A random-field ferromagnet on the maple-leaf lattice, repeating every 24 sites

The infinite maple-leaf lattice consists of the integer points (x, y) with x + 3y not divisible by 7, with metric R² = x² + xy + y². Spins σ = ±1 have H = −Σ J σσ′ − Σ η σ, with bonds on the pairs at R² = 1. The couplings have periods (6,−2) and (2,4). A cell's sites are a (4,−1), b (5,−1), c (1,0), d (2,0), e (3,0), f (4,0), g (5,0), h (0,1), i (1,1), j (2,1), k (3,1), l (5,1), m (6,1), n (0,2), o (2,2), p (3,2), q (4,2), r (5,2), s (6,2), t (1,3), u (2,3), v (3,3), w (4,3), x (1,4). Two letters name a bond, which may cross into the next cell. Unless listed, J = 1 and η = 0.

Sample 1: η = −2 on p; η = 3 on v; η = −4 on t; η = 4 on n, w; η = −5 on a; η = 5 on c, o.
Sample 2: η = −1 on i, k, r; η = 1 on b; η = −2 on q; η = 2 on e, g; η = −3 on l; η = 3 on n; η = 4 on o; η = −5 on c, f, m; η = 5 on a, w.
Sample 3: η = −1 on k, s, x; η = −2 on b; η = 2 on d, h, m; η = 3 on a, r; η = −4 on f, n; η = 4 on e, g, t; η = −5 on j, l.
Sample 4: η = −1 on e, h, i; η = 1 on a, j; η = −2 on f; η = 2 on b, w; η = −3 on m; η = 3 on u; η = −4 on k, s, v; η = 4 on t, x; η = −5 on d, o; η = 5 on c, p.

Bound each sample's ground-state energy per cell, E₀, over all configurations of the infinite lattice.

Per cell, E = −S + 2W, where S is the sum of the strengths |J| and |η|, and W is that sum over the broken (positive) terms. A path of bonds between opposite fields, written [a…b], must break a bond or an end's field. If such paths are weighted so that those through each term add to at most its strength, their total weight is at most W. Those tried here repeat no letter and have at most 6 terms.

Sample 1 has S = 92. Its shortest candidates have 3 terms ([op], [ot], [pv]), and the best weights give W ≥ 3. Breaking op, ot, pv in every cell would pay for these, but gives [nmt] no break. Allowing up to 4, 5 terms (13, 55 candidates) gives 5, 11.
The certificate puts weight 1 on [op], [ot], [pv], [out], [afko], [abgn], [aedc], [asmn], [axuv], [nlmt], [tsrw]. So E₀ ≥ −92 + 2·11 = −70.
Setting σ = +1 on the whole cell breaks a, p, t (a single letter is a field), so W = 11 and E₀ = −70. The shortest paths proved 27% of W.

Sample 2 has S = 105. Its shortest candidates have 3 terms ([af], [bf], [cw], [ef], [ek], [fg], [gl], [in], [ko], [ln], [mn], [qw], [rw]), and the best weights give W ≥ 12. Breaking af, bf, cw, ef, fg, gl, in, ln, mn, qw, rw, k in every cell would pay for these, but gives [asr] no break. Allowing up to 4, 5 terms (68, 235 candidates) gives 20, 22.
The certificate puts weight 1 on [af], [cw], [ek], [ef], [fg], [gl], [ln], [mn], [abf], [asr], [bhc], [cin], [fko], [idw], [lqw], [mrw], [mto], [opq], [qvw], [aedc], [axsm], [cvuo]. So E₀ ≥ −105 + 2·22 = −61.
Setting σ = +1 only on w breaks cw, dw, qw, rw, vw, a, b, e, g, n, o, so W = 22 and E₀ = −61. The shortest paths proved 55% of W. A ground state can break terms with spare strength only at zero density, and here these are bg, bx, dj, ej, gh, gn, hi, hn, ij, jk, jo, kp, lm, lr, pu, pv, qr, st, tu, tx, ux, m.

Sample 3 has S = 107. Its shortest candidates have 3 terms ([ab], [af], [as], [ax], [bg], [bh], [dj], [ef], [ej], [ek], [fg], [gl], [gn], [hn], [lm], [lr], [mn], [ms], [rs], [st], [tx]), and the best weights give W ≥ 16. Breaking af, dj, ef, ej, ek, fg, gl, gn, hn, lm, lr, mn, b, s, x in every cell would pay for these, but gives [abf] no break. Allowing up to 4, 5 terms (86, 282 candidates) gives 21, 22.
The certificate puts weight 1 on [af], [ab], [ax], [dj], [ej], [ef], [fg], [gn], [gl], [hn], [lr], [lm], [mn], [st], [bxt], [dij], [ekj], [fbg], [hin], [jot], [lqr], [kput]. So E₀ ≥ −107 + 2·22 = −63.
Setting σ = −1 only on j, l, n breaks dj, ej, gl, gn, hn, ij, in, jk, jo, lm, lq, lr, mn, b, f, k, s, x, so W = 22 and E₀ = −63. The shortest paths proved 73% of W.

Sample 4 has S = 117. Its shortest candidates have 3 terms ([ae], [af], [as], [bf], [bh], [cd], [ch], [ci], [cv], [dj], [dw], [ej], [ij], [jk], [jo], [kp], [mt], [op], [ot], [ou], [pv], [st], [sx], [uv], [vw]), and the best weights give W ≥ 18. Breaking bf, cd, ci, cv, dw, kp, mt, op, ot, ou, pv, st, sx, uv, vw, a, h, j in every cell would pay for these, but gives [baf] no break. Allowing up to 4, 5 terms (102, 387 candidates) gives 22, 23.
The certificate puts weight 1 on [as], [ci], [cd], [ch], [cv], [dw], [dj], [kp], [mt], [ou], [op], [ot], [pv], [st], [sx], [uv], [vw], [bae], [fax], [fbx], [bglm], [cwrm], [pqrs]. So E₀ ≥ −117 + 2·23 = −71.
Setting σ = +1 only on p, t, u, x breaks ax, bx, kp, mt, op, ot, ou, pq, pv, st, sx, uv, a, b, c, j, w, so W = 23 and E₀ = −71. The shortest paths proved 78% of W.

All this took 2 s.